The saturation field of the spin-½ Heisenberg four-leg tube

Each cell n ∈ ℤ has spins aₙ, bₙ, cₙ and dₙ of length ½ (ħ = 1), and

H = H₀ − h Sᶻ_total, with H₀ = Σₙ [aₙ·aₙ₊₁ + bₙ·bₙ₊₁ + cₙ·cₙ₊₁ + dₙ·dₙ₊₁ + 0.25 (aₙ·bₙ + aₙ·cₙ + bₙ·dₙ + cₙ·dₙ)].

Bracket h_sat, the least h at which the polarized state is a ground state.

Upper bounds are rounded up, after adding a tiny safety margin.

The polarized state has ⟨H₀⟩ = 4 × 1/4 + 4 × 0.25 × 1/4 = 1.25 per cell. A magnon (one spin lowered by a step) of momentum k costs an eigenvalue of h + T, where the Hermitian matrix T has

T_aa = −1.25 + cos k, T_bb = −1.25 + cos k, T_cc = −1.25 + cos k, T_dd = −1.25 + cos k, T_ab = 0.125, T_ac = 0.125, T_ad = 0, T_bc = 0, T_bd = 0.125, T_cd = 0.125.

With u = cos k, det(h + T) = (h + u − 1)(h + u − 1.5)(h + u − 1.25)². This is h(h − 0.5)(h − 0.25)² at k = 0 and (h − 2)(h − 2.5)(h − 2.25)² at k = π. Over all k, the largest root in h occurs at k = π. Below it a magnon lowers the energy, so h_sat ≥ h₁ = 2.5, where det(h + T) = (u + 1)(u + 1.5)(u + 1.25)².

For each spin let ν = ½ − Sᶻ and β = S⁺. Then, summing the quadratic form over sites, H = const + β†(h + T)β + V, with

V = Σₙ [ν(aₙ)ν(aₙ₊₁) + ν(bₙ)ν(bₙ₊₁) + ν(cₙ)ν(cₙ₊₁) + ν(dₙ)ν(dₙ₊₁) + 0.25 [ν(aₙ)ν(bₙ) + ν(aₙ)ν(cₙ) + ν(bₙ)ν(dₙ) + ν(cₙ)ν(dₙ)]].

At h = 2.5, with |A|² = A†A, β†(h + T)β = Σₙ [(1/2) |a⁺ₙ + a⁺ₙ₊₁|² + (1/2) |b⁺ₙ + b⁺ₙ₊₁|² + (1/2) |c⁺ₙ + c⁺ₙ₊₁|² + (1/2) |d⁺ₙ + d⁺ₙ₊₁|² + (1/8) |a⁺ₙ + b⁺ₙ|² + (1/8) |a⁺ₙ + c⁺ₙ|² + (1/8) |b⁺ₙ + d⁺ₙ|² + (1/8) |c⁺ₙ + d⁺ₙ|²]. Every part is nonnegative at h₁, so h_sat = h₁ exactly.

For comparison, H is the sum of the translates of

K = a₁·a₂ + b₁·b₂ + c₁·c₂ + d₁·d₂ + (1/8) (a₁·b₁ + a₂·b₂ + a₁·c₁ + a₂·c₂ + b₁·d₁ + b₂·d₂ + c₁·d₁ + c₂·d₂) − h[(1/2) (aᶻ₁ + aᶻ₂ + bᶻ₁ + bᶻ₂ + cᶻ₁ + cᶻ₂ + dᶻ₁ + dᶻ₂)],

whose polarized state lies below all its states with 1, 2, 3 and 4 magnons beyond h ≈ 2.50000, 2.402, 2.261 and 2.137 respectively (no larger number needs more than the highest of these), so h_sat ≤ 2.50001.

With coupling g on aₙ·bₙ + aₙ·cₙ + bₙ·dₙ + cₙ·dₙ, the cluster a₁…b₃ confirms each h₁ as h_sat to 0.00001:

g | h₁ | reached at
−0.25 | 2 | k = π
0.125 | 2.25 | k = π
0.375 | 2.75 | k = π
0.5 | 3 | k = π
0.75 | 3.5 | k = π
1 | 4 | k = π